Density-matrix conditions for a pentagonal prism in the extended Hubbard model

The 10 sites have one orbital each, and the 15 bonds are 1–2–3–4–5, 6–7–8–9–10, 1–5, 1–6, 2–7, 3–8, 4–9, 5–10 and 6–10. The Hamiltonian is H = −t Σ hᵢⱼ + U Σ nᵢ↑nᵢ↓ + V Σ (nᵢ − 1)(nⱼ − 1), where hᵢⱼ = Σσ (c†ᵢσ cⱼσ + h.c.) hops along a bond. Here t = 1, U = 8 and V = 1.5 on the bonds, so energies are in units of t.

We bound E₀, the lowest energy of this finite lattice model with 10 electrons and any spin, by minimizing ⟨H⟩ under conditions that every two-electron density matrix obeys. The dual solutions are verified in interval arithmetic.

Bounds are rounded outwards (lower ones down, upper ones up, after a tiny safety margin that can shift even round values). Gaps, gains and their percentages come from the printed numbers.

The one-electron levels are −3, −1.618 (twice), −1, 0.382 (twice), 0.618 (twice) and 2.618 (twice), so 10 free electrons leave an open shell, with two in the two orbitals at 0.382. The best determinant found, which breaks spin symmetry with |n↑ − n↓| up to 0.92, gives E₀ ≤ −3.725 and a Lanczos vector of spin 0 over 63,504 determinants gives E₀ ≤ −4.826, a correlation energy of 1.101.

Averaged over spin rotations and the 20 permutations of the sites that preserve H, the one- and two-electron density matrices have 177 distinct entries, which fix ⟨H⟩ and are tied by ⟨Σnᵢ⟩ = 10 and ⟨c†c(Σnᵢ − 10)⟩ = 0. Condition D asks for ⟨A†A⟩ ≥ 0 for every combination A of products cc, which gives blocks of 55 singlet and 45 triplet pairs. Alone, it lets all 45 electron pairs take the ground state of two electrons with the one-body terms divided by 9, after the products of charges are expanded. That energy is at least −1.5275 for a singlet and −1.4583 for a triplet, so E₀ ≥ 22.5 + 45×(−1.5275) = −46.2375. This puts 6.64 electrons in one orbital.

Q does the same for c†c†, and G for c†c less a constant, with 100 charge and 100 spin operators. T1 and T2 ask for ⟨A†A + AA†⟩ ≥ 0 with A made of ccc or of c†cc, in which three-electron terms cancel; T2 has 1000 spin-½ and 450 spin-3/2 operators. Symmetry splits the blocks further.

conditions | largest block | seconds | E₀ ≥ | gap/correlation energy
DQ | 18 | 0.1 | −22.501 | 1605%
DG | 26 | 0.3 | −5.984 | 105%
DQG | 26 | 0.4 | −5.900 | 98%
DQG + T1 | 83 | 2.0 | −5.471 | 59%
DQG + T2 terms within a bond | 27 | 0.4 | −5.900 | 98%
DQG + T2 terms on any two sites | 72 | 0.8 | −5.590 | 69%
DQG + T1 + T2 | 252 | 28 | −5.219 | 36%

The optima found violate the missing conditions by these lowest eigenvalues, for A with a unit vector of coefficients over distinct products of spin orbitals.

optimum | Q (singlet, triplet) | G (charge, spin) | T1 (spin ½, 3/2) | T2 (spin ½, 3/2)
D | −3.0, −3.0 | −12, −27 | −3.8, −3.8 | −27, −27
DQ | imposed | −1.5, −1.3 | −0.50, −0.30 | −1.5, −1.3
DG | −0.063, −0.033 | imposed | −0.13, −0.097 | −0.19, −0.13
DQG | imposed | imposed | −0.11, −0.068 | −0.16, −0.12
DQG + T1 | imposed | imposed | imposed | −0.027, −0.029

A most violated T2 operator at the DQG optimum has 0.1%, 52.8% and 47.1% of its weight on one, two and three sites. Of the 0.681 that T1 and T2 gain together, T1 alone brings 63% and T2 within bonds 0%. Taking one block out of DQG lowers its unrounded bound by 16.600 for G's charge block, 0.375 for G's spin block, 0.078 for D's singlets, 0.069 for Q's singlets and 0.003 for Q's triplets, and by under 0.001 for D's triplets. Some of the uncertified optimal moments compare with the symmetry-averaged trial state's as follows.

moment | DQ | DQG | all five | trial state
⟨n₁↑n₁↓⟩ | 0.000 | 0.057 | 0.060 | 0.054
⟨h₁₂⟩ | 0.000 | 0.671 | 0.631 | 0.545
⟨h₁₆⟩ | 0.000 | 0.554 | 0.549 | 0.591
⟨S₁·S₂⟩ | 0.000 | −0.285 | −0.296 | −0.278
⟨S₁·S₆⟩ | 0.000 | −0.211 | −0.275 | −0.386
natural occupation 4 | 1.000 | 1.571 | 1.455 | 1.323
natural occupation 5 | 1.000 | 0.776 | 0.830 | 0.822
natural occupation 6 | 1.000 | 0.776 | 0.830 | 0.822
natural occupation 7 | 1.000 | 0.669 | 0.712 | 0.808

As the electron number N varies, the first three rungs give these lower bounds.

N | best determinant | trial spin | E₀ ≤ | DQ | DG | DQG | last gap/correlation energy
6 | −5.803 | 0 | −7.472 | −12.195 | −8.396 | −8.385 | 55%
7 | −6.058 | 1/2 | −8.220 | −15.739 | −9.764 | −9.758 | 71%
8 | −5.969 | 0 | −8.254 | −18.763 | −9.966 | −9.958 | 75%
9 | −5.099 | 1/2 | −6.657 | −20.835 | −8.812 | −8.755 | 135%
10 | −3.725 | 0 | −4.826 | −22.501 | −5.984 | −5.900 | 98%
11 | 2.865 | 1/2 | 1.431 | −13.001 | −1.325 | −0.584 | 141%
12 | 10.041 | 0 | 8.406 | −2.653 | 4.715 | 6.382 | 124%